Order of two Bloch levels at Γ in a body-centred tetragonal lattice with space group I4̄c2

A particle in the infinite continuum has H = −∇² + V, with

V = −1.5 C₁ + 3 C₂ − 1.5 C₃
C₁ = cos 2x + cos 2y
C₂ = sin 2x sin y cos z − sin x sin 2y cos z
C₃ = cos 2x sin 2z − cos 2y sin 2z

The coordinates are the phases bᵢ·r of the conventional cell's reciprocal basis, so ∇² = ∂x² + ∂y² + 1.5∂z², with energies in units of ħ²b₁²/2m. Reciprocal vectors G = (h, j, l) have integer entries with h + j + l even, and |G|² = h² + j² + 1.5l².

At Bloch vector k = (0, 0, 0), sector A is even under (x, y, z) → (x, −y, z + π), and odd under (−x, y, z + π). Sector B is even under (−y, −x, −z + π), and odd under (−x, y, z + π). Bound their lowest levels, E_A and E_B, and Δ = E_B − E_A.

Bounds are rounded outwards (lower ones down, upper ones up), and each term in a sum's upper bound is rounded up. Percentages and bounds on Δ come from the printed numbers.

Term by term V ≥ −(1.5×2 + 3×2 + 1.5×2) = −12, and subdividing the cell proves V ≥ v = −4.42.

Sector A has symmetrized waves of kinetic energy 2, 2.5, 2.5, …, of which twelve are needed.

function | kinetic energy t | mean square
f₁ = sin x cos y | 2 | 1/4
f₂ = sin y cos z | 2.5 | 1/4
f₃ = cos 2x sin y cos z | 6.5 | 1/8
f₄ = cos x sin 2y cos z | 6.5 | 1/8
f₅ = sin x cos y sin 2z | 8 | 1/8
f₆ = sin 3x cos y | 10 | 1/4
f₇ = sin x cos 3y | 10 | 1/4
f₈ = sin 3y cos z | 10.5 | 1/4
f₉ = cos 3x sin 2y cos z | 14.5 | 1/8
f₁₀ = cos 2x sin 3y cos z | 14.5 | 1/8
f₁₁ = sin 3x cos y sin 2z | 16 | 1/8
f₁₂ = sin x cos 3y sin 2z | 16 | 1/8

C₁f₁ = (1/2) f₆ + (1/2) f₇
C₂f₁ = −(1/4) f₂ + (1/4) f₃ + (1/4) f₄ − (1/4) f₈ − (1/4) f₉ + (1/4) f₁₀
C₃f₁ = −f₅ + (1/2) f₁₁ − (1/2) f₁₂
Vf₁ = −0.75 f₂ + 0.75 f₃ + 0.75 f₄ + 1.5 f₅ − 0.75 f₆ − 0.75 f₇ − 0.75 f₈ − 0.75 f₉ + 0.75 f₁₀ − 0.75 f₁₁ + 0.75 f₁₂

So f₁ has energy θ = 2, and squared couplings (after normalization) w₂ = 0.75² = 0.5625, w₃ = 0.75²/2 = 0.28125, w₄ = 0.75²/2 = 0.28125, w₅ = 1.5²/2 = 1.125, w₆ = 0.75² = 0.5625, w₇ = 0.75² = 0.5625, w₈ = 0.75² = 0.5625, w₉ = 0.75²/2 = 0.28125, w₁₀ = 0.75²/2 = 0.28125, w₁₁ = 0.75²/2 = 0.28125 and w₁₂ = 0.75²/2 = 0.28125. Orthogonal to f₁, H ≥ t + v ≥ 2.5 − 4.42 = −1.92. By the Schur complement, any E below −1.92 with Σ w/(t + v − E) ≤ θ − E is a lower bound. At E = −2.09 the sum is 0.5625/0.17 + 0.5625/4.17 + 1.125/5.67 + 1.125/7.67 + 0.5625/8.17 + 0.5625/12.17 + 0.5625/13.67 ≤ 3.309 + 0.135 + 0.199 + 0.147 + 0.069 + 0.047 + 0.042 = 3.948, and θ − E = 4.09, so E_A ≥ −2.09. Temple's inequality gives nothing from f₁, since −1.92, the bound on the sector's second level, doesn't exceed θ. V averages 0.75 in f₂, so f₁ + u f₂ has energy (2 − 1.5 u + 3.25 u²)/(1 + u²), and u = 0.47 gives E_A ≤ 1.65.

Sector B starts at t = 2, 2.5, 2.5, …, of which seven are needed.

function | t | mean square
g₁ = sin x sin y | 2 | 1/4
g₂ = cos x cos z − cos y cos z | 2.5 | 1/2
g₃ = cos 2x cos y cos z − cos x cos 2y cos z | 6.5 | 1/4
g₄ = sin 3x sin y + sin x sin 3y | 10 | 1/2
g₅ = cos 3x cos z − cos 3y cos z | 10.5 | 1/2
g₆ = cos 3x cos 2y cos z − cos 2x cos 3y cos z | 14.5 | 1/4
g₇ = sin 3x sin y sin 2z − sin x sin 3y sin 2z | 16 | 1/4

C₁g₁ = −g₁ + (1/2) g₄
C₂g₁ = (1/4) g₂ + (1/4) g₃ − (1/4) g₅ + (1/4) g₆
C₃g₁ = (1/2) g₇
Vg₁ = 1.5 g₁ + 0.75 g₂ + 0.75 g₃ − 0.75 g₄ − 0.75 g₅ + 0.75 g₆ − 0.75 g₇

Here θ = 2 + 1.5 = 3.5, and w₂ = 0.75²×2 = 1.125, w₃ = 0.75² = 0.5625, w₄ = 0.75²×2 = 1.125, w₅ = 0.75²×2 = 1.125, w₆ = 0.75² = 0.5625 and w₇ = 0.75² = 0.5625. E must stay below 2.5 − 4.42 = −1.92. At E = −2.14 the sum is 1.125/0.22 + 0.5625/4.22 + 1.125/7.72 + 1.125/8.22 + 0.5625/12.22 + 0.5625/13.72 ≤ 5.114 + 0.134 + 0.146 + 0.137 + 0.047 + 0.041 = 5.619, and θ − E = 5.64, so E_B ≥ −2.14. Temple fails, as −1.92 ≤ θ. V averages −0.75 in g₂, so g₁ + u g₂ has energy (3.5 + 3 u + 3.5 u²)/(1 + 2 u²), and u = −1.5 gives E_B ≤ 1.25.

So far −3.79 ≤ Δ ≤ 3.34, which leaves the order open. Now let P project on a sector's n functions of least kinetic energy, listed above or not. Ritz's upper bound ignores the rest. Schur's lower bound keeps the couplings to them, but lowers V to −4.42 among them. Aronszajn's lowers W = V + 4.42 ≥ 0 to WP(PWP)⁻¹PW, and also bounds the second level, which Temple's inequality needs.

sector | n | Ritz (upper) | Schur | Aronszajn | Temple | (upper − best lower)/splitting | time
A | 1 | 2.00 | −2.09 | −1.94 | no bound | 1030% | 5 ms
A | 3 | 1.64 | −0.83 | −0.53 | no bound | 567% | 4 ms
A | 8 | 1.40 | 0.66 | 0.80 | −8.75 | 157% | 6 ms
A | 19 | 1.11 | 0.98 | 0.99 | −0.36 | 31% | 7 ms
A | 43 | 1.0289 | 1.0186 | 1.0191 | 0.8192 | 2.6% | 12 ms
A | 103 | 1.02064 | 1.02046 | 1.02046 | 1.01391 | 0.047% | 36 ms
A | 227 | 1.02047935 | 1.02047854 | 1.02047853 | 1.02042668 | 0.00021% | 0.1 s
B | 1 | 3.50 | −2.14 | −1.94 | no bound | 1422% | 5 ms
B | 3 | 1.08 | 0.05 | 0.35 | no bound | 191% | 4 ms
B | 7 | 0.88 | 0.47 | 0.52 | −5.58 | 94% | 5 ms
B | 17 | 0.665 | 0.631 | 0.633 | −0.073 | 8.4% | 6 ms
B | 40 | 0.6389 | 0.6378 | 0.6378 | 0.5959 | 0.29% | 10 ms
B | 91 | 0.6379784 | 0.6379728 | 0.6379729 | 0.6375719 | 0.0014% | 22 ms

Hence −0.38250645 ≤ Δ ≤ −0.38250014, and B is lower. Among all the levels at this k (uncertified), E_A is shared by bands 4 and 5 and E_B is band 3.

First-order perturbation theory gives Δ = 1.5, with the wrong sign. Second order gives 2 − 0.5625/0.5 − 0.5625/4.5 − 1.125/6 − 1.125/8 − 0.5625/8.5 − 0.5625/12.5 − 0.5625/14 ≈ 0.271 for A, which is provably too low, by about 196% of |Δ|. For B it gives 3.5 − 1.125/0.5 − 0.5625/4.5 − 1.125/8 − 1.125/8.5 − 0.5625/12.5 − 0.5625/14 ≈ 0.767, which is provably too high, by about 34% of |Δ|.

Against E_B ≈ 0.638, at n = 7 the Ritz value, 0.879, is 0.241 too high and the Schur bound, 0.474, is 0.164 too low. The omitted part of the state has mean kinetic energy 12 and mean potential −0.05 (uncertified), where the bound assumes −4.42. Giving every omitted function the least of their kinetic energies, 10, makes the Schur bound 0.323, which multiplies its error by 1.9. Using the floor −12 instead makes the Schur bound −2.474, which multiplies its error by 19.